The 4fφ level of AlHe¹⁴⁺ at R = 3 bohr

An electron in ℝ³ has H = −½Δ − 13/r_A − 2/r_B in atomic units, with A and B fixed 3 apart. In ξ = (r_A+r_B)/3 and η = (r_B−r_A)/3, 4fφ has axial angular momentum m = 3, no node in ξ and no node in η. We enclose the 4fφ eigenvalue E.

Bounds are rounded outwards (lower ones down, upper ones up). Gaps and percentages come from the printed numbers, unless stated otherwise.

At R = 0 the level is the 4f state of charge 15, at −225/32. At large R, 4fφ becomes A's n = 4 parabolic state with n₁ = 0, n₂ = 0, at −169/32. The multipole series −169/32 − 2/R + 240/(169R³) estimates −5.8953, without proof.

With E = −(2/9)p², 2r_Ar_B(H−E) splits into
X = −∂(ξ²−1)∂ + 9/(ξ²−1) + p²(ξ²−1) − 45ξ on ξ > 1 and Y = −∂(1−η²)∂ + 9/(1−η²) + p²(1−η²) − 33η on |η| < 1.
Let α be X's lowest eigenvalue, and β Y's lowest. Both grow with p, and they cancel at the p of 4fφ. So any p and λ with α ≥ λ ≥ −β prove E ≥ −(2/9)p², and the reverse inequalities prove the reverse.

For a lower bound take p = 5.17 and λ = −17.4, and put ν = 45/2p = 2250/517 and x = 10.34(ξ−1). Expand in Laguerre functions, f = x^(3/2) e^(−x/2) Σ cₖLₖ⁽³⁾(x), whose squared norms go as the binomials C(k+3,3). X is the diagonal 20.68(k+2) − ν(ν−1) − 45, plus D†D with D = x d/dx + x/2 − 1733/517, minus 46.53/(x+20.68). D†D is a sum of squares that link neighbouring k. The last term is −9/4 plus more squares, since f²x/(x+20.68) is the minimum of (f−d)² + xd²/20.68 over a second series d with coefficients dₖ. Dropping the squares that reach k ≥ 2 can only lower X + 17.4. It leaves a diagonal tail ≥ 38.2 and this form, exact in the proof and rounded here:
−3.078c₀² + 70.41c₁² + (1.852c₀ + 4c₁)² + 2.25(c₀ − d₀)² + 9(c₁ − d₁)² + 0.4352(d₀ − d₁)².
Gaussian elimination, here and below on the exact form, gives the pivots 2.69 (d₀), 0.717 (c₀), 9.18 (d₁), 15.8 (c₁). Each negative one counts an eigenvalue under λ, and with no negative pivot, α ≥ −17.4.

On series Σ (2l+1)uₗPₗ⁽³⁾(η) of associated Legendre functions, Y − 17.4 has the form Σ C(l+3,6)[(2l+1)(l²+l−50.4)uₗ² + 33(l+4)(uₗ−uₗ₊₁)² + 26.7289(l+4)(l+5)(uₗ−uₗ₊₂)²/(2l+3)]. Dropping the squares that reach l ≥ 11 leaves a tail ≥ 81.6 and this symmetric 8×8 band matrix:
l | diagonal | to l+1 | to l+2 | pivot
3 | 128.5 | −231 | −166.3 | 129
4 | 1388 | −1848 | −1225 | 973
5 | 9228 | −8316 | −5181 | 4277
6 | 44553 | −27720 | −16465 | 14631
7 | 170355 | −76230 | −43584 | 48815
8 | 546683 | −182952 | −101390 | 221027
9 | 1.318×10⁶ | −396396 | – | 892748
10 | 2.646×10⁶ | – | – | 2.28×10⁶
With no negative pivot, β ≥ 17.4 and E ≥ −(2/9)(5.17)² ≥ −5.940.

For an upper bound keep every square, but set the coefficients with k ≥ 2 or l ≥ 11 to zero, which can only raise α and β. At p = 5.15, λ = −17.45 and ν = 450/103, X + 17.45 gives
−3.319c₀² + 69.13c₁² + (1.869c₀ + 4c₁)² + 4(0.8689c₁)² + 2.25(c₀ − d₀)² + 9(c₁ − d₁)² + 0.4369(d₀ − d₁)² + 2.184d₁²,
which is about −1.9 at (d₀, c₀, d₁, c₁) = (9, 11, 0, −1), so α < −17.45. Y − 17.45 gives Σ C(l+3,6)[(2l+1)(l²+l−50.45)uₗ² + 33(l+4)(uₗ−uₗ₊₁)² + 26.5225(l+4)(l+5)(uₗ−uₗ₊₂)²/(2l+3)], which is about −703185 at (u₃, u₄, u₅, u₆, u₇, u₈, u₉, u₁₀) = (1000, 435, 164, 54, 16, 4, 1, 0). So β < 17.45 and E < −5.893.

Keeping N Laguerre and L Legendre terms, and tuning p, gives these bounds on E. The spreads are the distances between the two bounds on α, and on β, at the true p.
N | L | α spread | β spread | lower | upper | gap/(−E) | time
0 | 0 | – | – | −18.1 | none | – | 6 ms
2 | 2 | 0.02 | 40 | −15.0 | −4.9 | 171% | 8 ms
2 | 4 | 0.02 | 15 | −9.04 | −5.76 | 56% | 8 ms
2 | 6 | 0.02 | 0.9 | −6.04 | −5.89 | 2.5% | 7 ms
2 | 8 | 0.02 | 0.01 | −5.9077 | −5.9033 | 0.075% | 7 ms
3 | 10 | 2×10⁻⁶ | 7×10⁻⁵ | −5.9038966 | −5.9038873 | 0.00016% | 7 ms
3 | 12 | 2×10⁻⁶ | 2×10⁻⁷ | −5.90388794 | −5.90388770 | 4.1×10⁻⁶% | 8 ms
The first row, with no squares, solves 8p + 22.5/p − 506.25/p² = 68.25. With long cuts but one whole group of squares omitted, the bound is −9.81 without p²(1−η²) (66% too low), −7.89 without 33(1−η) (34% too low), −6.25 without D†D (5.9% too low) and −5.957 without the differences of the dₖ (0.90% too low). The estimate −5.8953 was 0.15% too high.

Uncertified, the eigenfunctions of X and Y for 4fφ have ⟨ξ⟩ = 1.454, ⟨ξ²⟩ = 2.164, ⟨η⟩ = 0.649 and ⟨η²⟩ = 0.451. So ⟨1/r_A⟩ = (2/3)(1.454 + 0.649)/(2.164 − 0.451) = 0.818, ⟨1/r_B⟩ = (2/3)(1.454 − 0.649)/(2.164 − 0.451) = 0.313. Their unrounded values give ⟨−½Δ⟩ = 5.36 and, by the virial theorem, dE/dR = 0.18.

Changing B's charge at R = 3, cuts that reach a gap of 0.01% before rounding give:
Z_B | p | N | L | E
0 | 4.9 | 3 | 9 | [−5.2814, −5.2812]
0.5 | 4.9 | 3 | 9 | [−5.4364, −5.4361]
1 | 5.0 | 3 | 9 | [−5.5918, −5.5915]
1.5 | 5.1 | 3 | 9 | [−5.7477, −5.7474]
2 | 5.2 | 3 | 9 | [−5.9041, −5.9038]
2.5 | 5.2 | 3 | 9 | [−6.0610, −6.0607]
3 | 5.3 | 3 | 9 | [−6.2184, −6.2181]
The lowest m = 3 level is concave in Z_B, with slope −⟨1/r_B⟩, so the chords beside 2 prove 0.312 ≤ ⟨1/r_B⟩ ≤ 0.315.